The magnetization curve of the spin-½ Heisenberg checkerboard ladder

Each cell n ∈ ℤ has spins aₙ, bₙ, cₙ and dₙ of length ½ (ħ = 1), and

H = H₀ − h Sᶻ_total, with H₀ = Σₙ [aₙ·cₙ + bₙ·dₙ + cₙ·aₙ₊₁ + dₙ·bₙ₊₁ + aₙ·bₙ + cₙ·dₙ + aₙ·dₙ + bₙ·cₙ].

Bound M, the ground state's Sᶻ per cell, for h ≥ 0.

Bounds on energies, M and h are rounded outwards (lower ones down, upper ones up). Widths come from the printed bounds.

Let e(h) be the ground-state energy per cell. At h = 2.25, the translates of

K = a₂·c₂ + b₂·d₂ + c₂·a₃ + d₁·b₂ + a₂·b₂ + c₂·d₂ + a₂·d₂ + b₂·c₂ − 1.4 aᶻ₂ − 0.85 aᶻ₃ − 2.25 bᶻ₂ − 2.25 cᶻ₂ − 0.9 dᶻ₁ − 1.35 dᶻ₂

add up to H. The lowest sectors of K begin at −2.841 for total Sᶻ = 0 (20 states), −3.112 for 1 (15), −3.1302 for 2 (6) and −2.5 for 3 (1). So e(2.25) ≥ −3.131.

Below, L ≤ e comes in the same way from clusters of up to ten spins, with the best added operator that cancels between translates. These are separate certificates, which are not printed, and L(2.25) = −3.0387 improves on the bound from K. A matrix-product state with ⟨H₀⟩ ≤ ε and magnetization m (both rounded safely) gives e ≤ U = ε − hm, rounded up. Reversing all spins shows that M ≥ 0 for h > 0. A ground state at h is a trial state at h′, so (h′ − h)M ≤ U(h) − L(h′), and the best h′ on each side gives the last column. A cluster certificate proves M = 2 for h > 3.001.

h | ε | m | U | L | proved M
0 | −2.0347 | 0 | −2.0347 | −2.054 | within ±0.043
0.25 | −2.0347 | 0 | −2.0347 | −2.054 | 0 to 0.086
0.5 | −2.0347 | 0 | −2.0347 | −2.056 | 0 to 0.23
0.75 | −2.0347 | 0 | −2.0347 | −2.092 | 0 to 0.46
1 | −1.7543 | 0.3333 | −2.0876 | −2.167 | 0.06 to 0.61
1.25 | −1.5687 | 0.5 | −2.1937 | −2.264 | 0.20 to 0.71
1.5 | −1.3409 | 0.6666 | −2.3408 | −2.39 | 0.34 to 0.83
1.75 | −0.7817 | 1 | −2.5317 | −2.548 | 0.56 to 1.02
2 | −0.7817 | 1 | −2.7817 | −2.7887 | 0.934 to 1.028
2.25 | −0.7817 | 1 | −3.0317 | −3.0387 | 0.97 to 1.10
2.5 | −0.2817 | 1.2041 | −3.2919 | −3.305 | 1.01 to 1.34
2.75 | 0.50001 | 1.5 | −3.62499 | −3.62501 | 1.27 to 1.51
3 | 0.50001 | 1.5 | −3.99999 | −4.00001 | 1.49 to 2
3.25 | 2 | 2 | −4.5 | −4.5 | 2

The trial states stay at m ≈ 0 from h = 0 to 0.75, but with U − L up to 0.0573 there, M is held only loosely. The trial state at h = 0 has, averaged over n, ⟨aₙ·cₙ⟩ = −0.029, ⟨bₙ·dₙ⟩ = −0.029, ⟨cₙ·aₙ₊₁⟩ = −0.544, ⟨dₙ·bₙ₊₁⟩ = −0.544, ⟨aₙ·bₙ⟩ = −0.414, ⟨cₙ·dₙ⟩ = −0.414, ⟨aₙ·dₙ⟩ = −0.029 and ⟨bₙ·cₙ⟩ = −0.029.

The trial energy −0.7817 − h exceeds L(1.75) by at most 0.0163 and L(2.25) by at most 0.007, so 1 − 0.0163/(h − 1.75) ≤ M ≤ 1 + 0.007/(2.25 − h) in between. For 1.875 ≤ h ≤ 2.125, this keeps M within 0.86 to 1.06, where 1 is 1/2 of saturation. The trial state at h = 1.75 has, averaged over n, ⟨aᶻₙ⟩ = 0.250, ⟨bᶻₙ⟩ = 0.250, ⟨cᶻₙ⟩ = 0.250, ⟨dᶻₙ⟩ = 0.250, ⟨aₙ·cₙ⟩ = 0.046, ⟨bₙ·dₙ⟩ = 0.046, ⟨cₙ·aₙ₊₁⟩ = −0.234, ⟨dₙ·bₙ₊₁⟩ = −0.234, ⟨aₙ·bₙ⟩ = −0.250, ⟨cₙ·dₙ⟩ = −0.250, ⟨aₙ·dₙ⟩ = 0.046 and ⟨bₙ·cₙ⟩ = 0.046.

The trial energy 0.50001 − 1.5h exceeds L(2.75) by at most 0.00002 and L(3) by at most 0.00002, so 1.5 − 0.00002/(h − 2.75) ≤ M ≤ 1.5 + 0.00002/(3 − h) in between. For 2.8125 ≤ h ≤ 2.9375, this keeps M within 1.49968 to 1.50032, where 3/2 is 3/4 of saturation. The trial state at h = 2.75 has, averaged over n, ⟨aᶻₙ⟩ = 0.375, ⟨bᶻₙ⟩ = 0.375, ⟨cᶻₙ⟩ = 0.375, ⟨dᶻₙ⟩ = 0.375, ⟨aₙ·cₙ⟩ = 0.125, ⟨bₙ·dₙ⟩ = 0.125, ⟨cₙ·aₙ₊₁⟩ = 0.000, ⟨dₙ·bₙ₊₁⟩ = 0.000, ⟨aₙ·bₙ⟩ = 0.000, ⟨cₙ·dₙ⟩ = 0.000, ⟨aₙ·dₙ⟩ = 0.125 and ⟨bₙ·cₙ⟩ = 0.125.

At h = 2, the rows 1.75 and 2.25 give (−2.548 + 2.7817)/0.25 ≤ M ≤ (−2.7817 + 3.0387)/0.25. That interval depends on the cluster (a run of sites in the order a₁, b₁, c₁, d₁, a₂, …) as follows.

best of up to three clusters of each length, by the sum of both L | L(1.75) | L(2.25) | M(2) | width, as a part of saturation | time
a₁…b₂ | −2.766 | −3.101 | 0.06 to 1.28 | 61% | 0.1 s
c₁…a₃ | −2.684 | −3.089 | 0.39 to 1.23 | 42% | 0.2 s
c₁…b₃ | −2.586 | −3.06 | 0.78 to 1.12 | 17% | 0.4 s
b₁…b₃ | −2.571 | −3.05 | 0.84 to 1.08 | 12% | 1 s
first table (up to 10 spins) | −2.548 | −3.0387 | 0.934 to 1.028 | 4.7% | 8 s

The rounded table can't prove an exactly flat plateau, but it limits how wide one can be. A state of magnetization M has ⟨H₀⟩ ≥ L + hM for every row of the first table. To be a ground state it must lie at or below every trial energy, which is possible only between the fields listed here for chosen values of M, and in any case not beyond the saturation bound 3.001.

M | ⟨H₀⟩ ≥ | lowest h | highest h
0 | −2.054 | 0 | (−1.7543 + 2.054)/0.3333 ≤ 0.90
1 | −0.7887 | (−0.7887 + 1.3409)/(1 − 0.6666) ≥ 1.65 | (−0.2817 + 0.7887)/(1.2041 − 1) ≤ 2.49
3/2 | 0.49999 | (0.49999 + 0.2817)/(1.5 − 1.2041) ≥ 2.64 | (2 − 0.49999)/(2 − 1.5) ≤ 3.01